Heat-bath dynamics of the Widom–Rowlinson chain

Each site of an infinite chain has a spin +, 0 or −. There may be no bond +− or −+. A configuration's weight has a factor 4 for each spin 0. At rate 1 each site is redrawn given all the others. Bound the generator's gap Δ in equilibrium.

All bounds are rounded outwards (lower ones down, upper ones up). The percentage width comes from the printed bounds, as does the percentage after “at least”, which is rounded down.

Minus the generator is H = Σhᵢ, with projectors hᵢ = 1 − (conditional average over site i). In each context, with a dot for that site, the odds of +:0:− are
1:4:0 in +·+ +·0 0·+
1:4:1 in 0·0
0:4:1 in 0·− −·0 −·−
Elsewhere its value is forced.
The moves connect all fillings of 2 or more sites, so only constants are invariant.

Path coupling gives Δ ≥ κ if a one-site difference between two copies always heals faster, by κ, than it spreads. The same update rule extends to forbidden configurations, so the copies may pass through those. The difference heals at rate 1, and spreads at the total variation by which it shifts a neighbour's law. When the site beyond is +, 0, −, that is:
difference | either side | worst total
+/0 | 0, 1/6, 1/5 | 2/5
+/− | 1/5, 1/5, 1/5 | 2/5
0/− | 1/5, 1/6, 0 | 2/5
So κ = 1 − 2/5 = 3/5.

H² is H plus anticommutators, and only nearby ones can be negative. They obey {hᵢ,hⱼ} ≥ −c(hᵢ + hⱼ), with c the largest canonical correlation below 1 between the two sites, given the rest. The leading cases, one for each nonzero value:
context | joint weights | c²
+··0 | [[1,4,0], [4,16,4], [0,0,0]] | 1/30
+··− | [[0,1,0], [0,4,1], [0,0,0]] | 1²/(1·5·5·1) = 1/25
So c ≤ 1/5: H² ≥ (1 − 2c)H gives Δ ≥ 3/5.

The transfer matrix on +, 0, − is [[1,4,0], [1,4,1], [0,4,1]]. From (x − 1)(x² − 5x − 4) = 0 its top eigenvalue is (5 + √41)/2, with left vector (1, 4.702, 1) and right (1, 1.175, 1). Unrounded, these give P(++) = 0.0233, P(+0) = 0.110, P(0+) = 0.110, P(00) = 0.515, P(0−) = 0.110, P(−0) = 0.110, P(−−) = 0.0233, which add up to 1 before rounding.

Upper bounds. A test function Σₓe^(ikx)uₓ gives Δ ≤ f/S, its Dirichlet form over its variance, per site. Below, [w] is 1 where the string w occurs and 0 elsewhere. For u = spin at k = 0, f sums probability × rate × |change|² over one direction of each move that contributes: +(0→+)+ 0.0163 × 1/5 × 1; +(0→+)0 0.0769 × 1/5 × 1; 0(0→+)+ 0.0769 × 1/5 × 1; 0(0→+)0 0.361 × 1/6 × 1; 0(−→+)0 0.0903 × 1/6 × 4; 0(−→0)0 0.0903 × 2/3 × 1; 0(−→0)− 0.0192 × 4/5 × 1; −(−→0) 0.0233 × 4/5 × 1. S is the Fourier sum of the covariances at all distances, and both come from unrounded values. The best few distinct bounds from each length of string, with k the best multiple of π/2 or π/3 for each u:
u | mean | covariance at distance 0, 1, … | k | S | f | Δ ≤
spin | 0 | 0.266, 0.0466, 0.00817 | 0 | 0.379 | 0.249 | 0.657
[+] | 0.133 | 0.115, 0.00565, 0.00278 | 0 | 0.1328 | 0.1093 | 0.824
[0] | 0.734 | 0.195, −0.0240, 0.00295 | π | 0.2499 | 0.1885 | 0.755
[+] − [0] | −0.601 | 0.505, −0.0424, 0.00869 | π | 0.609 | 0.486 | 0.799
[+0] | 0.110 | 0.0976, −0.0120, 0.00148 | 0 | 0.0762 | 0.0786 | 1.04
[00] | 0.515 | 0.250, 0.0960, −0.0118 | 2π/3 | 0.169 | 0.182 | 1.08
[0+0] | 0.0903 | 0.0822, −0.00816, 0.00295 | π | 0.105 | 0.110 | 1.05
[000] | 0.361 | 0.231, 0.123, 0.0473 | π | 0.09272 | 0.1132 | 1.23
Optimizing u on 2, 3, 4, 5, 6 sites (4, 10, 24, 58, 140 parameters, 0.1 s) gives Δ ≤ 0.6567, 0.654321, 0.654317, 0.654317, 0.654317 at k = 0.

Lower bounds. Let εₘ be the least nonzero level of m consecutive terms with the worst fixed boundary. Terms more than 1 apart commute, so their products are ≥ 0, and ‖h‖ ≤ 1. Squaring the block and adding its translates, as Knabe did, then gives Δ ≥ (mεₘ − 1)/(m − 1). Gosset and Mozgunov's weights j(m + 1 − j) on the terms give (25/18)(ε₃ − 3/10) at m = 3. A semidefinite program also finds a γ for which H² − γH splits into positive m-term pieces and positive distant products, so Δ ≥ γ.
m | largest matrix | εₘ ≥ | that boundary | Knabe | Gosset–Mozgunov | unknowns in the program | γ | seconds
2 | 7 | 4/5 | +…− | 3/5 | 3/5 | 9 | 0.600 | 0.05
3 | 17 | 0.7379 | 0…0 | 0.606 | 0.608 | 79 | 0.6525 | 0.09
4 | 41 | 0.7094 | 0…0 | 0.612 | 0.606 | 528 | 0.654265 | 0.2
5 | 99 | 0.6935 | 0…0 | 0.616 | 0.602 | – | not run | 0.03
6 | 239 | 0.6837 | 0…0 | 0.620 | 0.597 | – | not run | 0.1

So 0.654265 ≤ Δ ≤ 0.654317, a width of 0.0079% of the upper bound. The level ε₆ exceeds Δ by at least 4.4%.